Ring puckering of 4-methyleneoxetan-2-one

Let x measure the puckering of the four-membered ring in 4-methyleneoxetan-2-one (SMILES C=C1CC(=O)O1), as mass-weighted distance from planarity along a relaxed path, in units of 1.7 √u Å. In cm⁻¹, on the whole line,

H = −5.83 d²/dx² + V, V = 998x² − 36x⁴ + 9x⁶.

V (with its sixth-order term set by hand, so that it rises far out) was fitted to MP2/def2-TZVP energies for |x| ≤ 1.3 (rms error 3 cm⁻¹); the rounded numbers define H. Bound the lowest even and odd levels, E₀ and E₁, and their difference δ. All claims are about this model, not about experiment.

Bounds, including derived ones and any figure marked "at most", are rounded outwards (lower ones down, upper ones up). Widths, ratios and the percentage come from the printed numbers.

V has a single minimum, at x = 0, with harmonic quantum 152.6. A tangent to V as a function of x² is an oscillator that lies under it:

V ≈ −0.072 + 962.036x² + (0.018 + 9x²)(x² − 2.001)².

Dropping the last term gives E₀ ≥ 74.81, from −0.072 + √(5.83·962.036). That falls short of the best upper bound below by 1.7% of the zero-point energy, 76.13. The tangent at x² = 2.001 gives E₁ ≥ 224.60, from −0.072 + 3√(5.83·962.036).

Bazley and Fox keep part of what was dropped: R² ≥ RPR for any projector P. For that take

V = −190.278 + 1034.27x² + (19.8 + 9x²)(x² − 3.1)².

Its oscillator has states |n⟩ at −190.278 + 77.6517(2n + 1), and R = x² − 3.1 has ⟨n|R|n⟩ = 0.03754(2n + 1) − 3.1 and ⟨n + 2|R|n⟩ = 0.03754√((n + 1)(n + 2)). The rest of V is 19.8R² + 9(xR)². With P on the first N states of a given parity (in the last square, on x times those), only finitely many levels move. For N = 1, R|0⟩ = −3.062|0⟩ + 0.05309|2⟩ and xR|1⟩ = −0.5788|0⟩ − 0.7877|2⟩ + 0.03563|4⟩, so the even block is

[76.09, 0.88, −0.19; 0.88, 203.62, −0.25; −0.19, −0.25, 508.60],

with lowest eigenvalue at least 76.08; the first unmoved even level is 819.2. The smaller of the two bounds E₀, and is already above the tangent bound. Upper ends in the table are Ritz values in the same N + 2 states.

N | E₀ | E₁ | δ | width/final δ | time
1 | [76.080, 76.128] | [227.96, 228.10] | [151.83, 152.02] | 0.0013 | 10 ms
2 | [76.1272032, 76.1272049] | [228.0934309, 228.0934333] | [151.96622, 151.96624] | 1.3×10⁻⁷ | 9 ms
3 | [76.12720460, 76.12720486] | [228.0934315, 228.0934333] | [151.96622, 151.96623] | 6.6×10⁻⁸ | 9 ms
4 | [76.1272048518, 76.1272048519] | [228.093433218, 228.093433220] | [151.96622, 151.96623] | 6.6×10⁻⁸ | 9 ms

The two brackets separate at N = 1. At N = 2 the lower bound on E₀ is off by at most 1.7×10⁻⁶ and the upper one by at most 4.9×10⁻⁸. The last row also gives E₂ in [379.51149, 379.51151] and E₃ in [530.43888, 530.43891]. So the fundamental of 4-methyleneoxetan-2-one is 0.9958 times the harmonic one, and the next spacing, in [151.418056, 151.418077], is provably smaller than δ.

With the same V and other masses, and R chosen afresh for each:

change | kinetic coefficient | N | E₀ | δ | lower end/151.96622
D for H throughout | 5.23 | 4 | [72.1107, 72.1108] | [143.96, 143.97] | 0.947
T for H throughout | 4.83 | 4 | [69.3031, 69.3032] | [138.36, 138.37] | 0.910

Gaps and ratios use the printed bounds unless stated. Intermediate decimals and uncertified values are each rounded from full precision. The final bounds are the row N = 4, and the worked block is the row N = 1.